Diamagnetism and the Landau bound combined

(a) A particle in the plane has H = Π² + V, where Π = p − A and ħ = 2m = 1. The field curl A is B = 9r/2 + 2, and V = 2r⁴ − 2r². Enclose its lowest energy E₀ over all angular momenta.
(b) As in (a), with B = 9r/2 + 6.

Bounds are rounded outwards (lower ones down, upper ones up). Gaps and percentages come from the rounded numbers as printed.

(a) As [Π₁, Π₂] = iB, Π² − B is a square. By the diamagnetic inequality also Π² ≥ div W − W² for any radial field W, with div W = W′ + W/r. Mixing them in shares θ and 1 − θ gives H ≥ U = V + θB + (1 − θ)(div W − W²).

θ = 1 has U = 2r⁴ − 2r² + 9r/2 + 2, and
  U − 2 = 2r⁴ − 2r² + 9r/2 = r(r − 1)²(2r + 4) + 4r² + r/2 ≥ 0
so E₀ ≥ 2.

θ = 0 with W = 4r²/3 + 1/6 has
  U = 2r⁴ − 2r² + (−16r⁴/9 − 4r²/9 + 4r − 1/36 + 1/(6r)) = 2r⁴/9 − 22r²/9 + 4r − 1/36 + 1/(6r)
  r(U − 11/8) = 2r⁵/9 − 22r³/9 + 4r² − 101r/72 + 1/6 = (r − 7/4)²[(r − 1/4)²(2r/9 + 128/147) + 8r²/441 + 11r/588] + 181r²/1176 + 19r/896 ≥ 0
so E₀ ≥ 11/8 = 1.375.

θ = 3/4 with W = 3r + 1/6 has
  U = 2r⁴ − 2r² + (3/4)(9r/2 + 2) + (1/4)(−9r² − r + 215/36 + 1/(6r)) = 2r⁴ − 17r²/4 + 25r/8 + 431/144 + 1/(24r)
  r(U − 43/12) = 2r⁵ − 17r³/4 + 25r²/8 − 85r/144 + 1/24 = (r − 3/4)²[(1323/512)(r − 32/189)² + 2r³ + 213r²/512] + 11r²/216 + 5r/384 ≥ 0
so E₀ ≥ 43/12 > 3.583.

Upper bound. Take A azimuthal, of size 3r²/2 + r. Radial states see the potential 17r⁴/4 + 3r³ − r². The state ψ = e^(−a²r²/2) has ⟨rⁿ⁺²⟩/⟨rⁿ⟩ = (n + 2)/(2a²) and ⟨r⟩ = √π/(2a), and kinetic energy a². So ⟨H⟩ = a² + 17/(2a⁴) + 9√π/(4a³) − 1/a², which has a minimum near a = 1.70, and a = 5/3 gives E₀ ≤ 25/9 + 1377/1250 + 243√π/500 − 9/25 < 4.381.

So 3.583 ≤ E₀ ≤ 4.381, a gap of 18% of ⟨Π²⟩ (4.56). Numerically (uncertified) E₀ ≈ 4.3166. On the same scale the lower bounds 2.000, 1.375 and 3.583 miss it by 51%, 65% and 16%, and the upper by 1.4%.

(b) θ = 1 has U = 2r⁴ − 2r² + 9r/2 + 6, and
  U − 6 = 2r⁴ − 2r² + 9r/2 = r(r − 1)²(2r + 4) + 4r² + r/2 ≥ 0
so E₀ ≥ 6.

θ = 0 with W = r² + 1/2 has
  U = 2r⁴ − 2r² + (−r⁴ − r² + 3r − 1/4 + 1/(2r)) = r⁴ − 3r² + 3r − 1/4 + 1/(2r)
  r(U − 9/8) = r⁵ − 3r³ + 3r² − 11r/8 + 1/2 = r²(r − 1)²(r + 2) + (r − 11/16)² + 7/256 ≥ 0
so E₀ ≥ 9/8 > 1.12.

θ = 9/10 with W = 5r + 1/2 has
  U = 2r⁴ − 2r² + (9/10)(9r/2 + 6) + (1/10)(−25r² − 5r + 39/4 + 1/(2r)) = 2r⁴ − 9r²/2 + 71r/20 + 51/8 + 1/(20r)
  r(U − 71/10) = 2r⁵ − 9r³/2 + 71r²/20 − 29r/40 + 1/20 = (r − 4/5)²[(45/16)(r − 1/6)² + 2r³ + 275r²/1024] + 609r⁴/5120 + 279r³/3200 ≥ 0
so E₀ ≥ 71/10 = 7.1.

Upper bound. Take A azimuthal, of size 3r²/2 + 3r. Radial states see the potential 17r⁴/4 + 9r³ + 7r². The state ψ = e^(−a²r²/2) has ⟨rⁿ⁺²⟩/⟨rⁿ⟩ = (n + 2)/(2a²) and ⟨r⟩ = √π/(2a), and kinetic energy a². So ⟨H⟩ = a² + 17/(2a⁴) + 27√π/(4a³) + 7/a², which has a minimum near a = 2.10, and a = 17/8 gives E₀ ≤ 289/64 + 2048/4913 + 3456√π/4913 + 448/289 < 7.73.

So 7.10 ≤ E₀ ≤ 7.73, a gap of 7.9% of ⟨Π²⟩ (7.96). Numerically (uncertified) E₀ ≈ 7.705. On the same scale the lower bounds 6.00, 1.12 and 7.10 miss it by 21%, 83% and 7.6%, and the upper by 0.31%.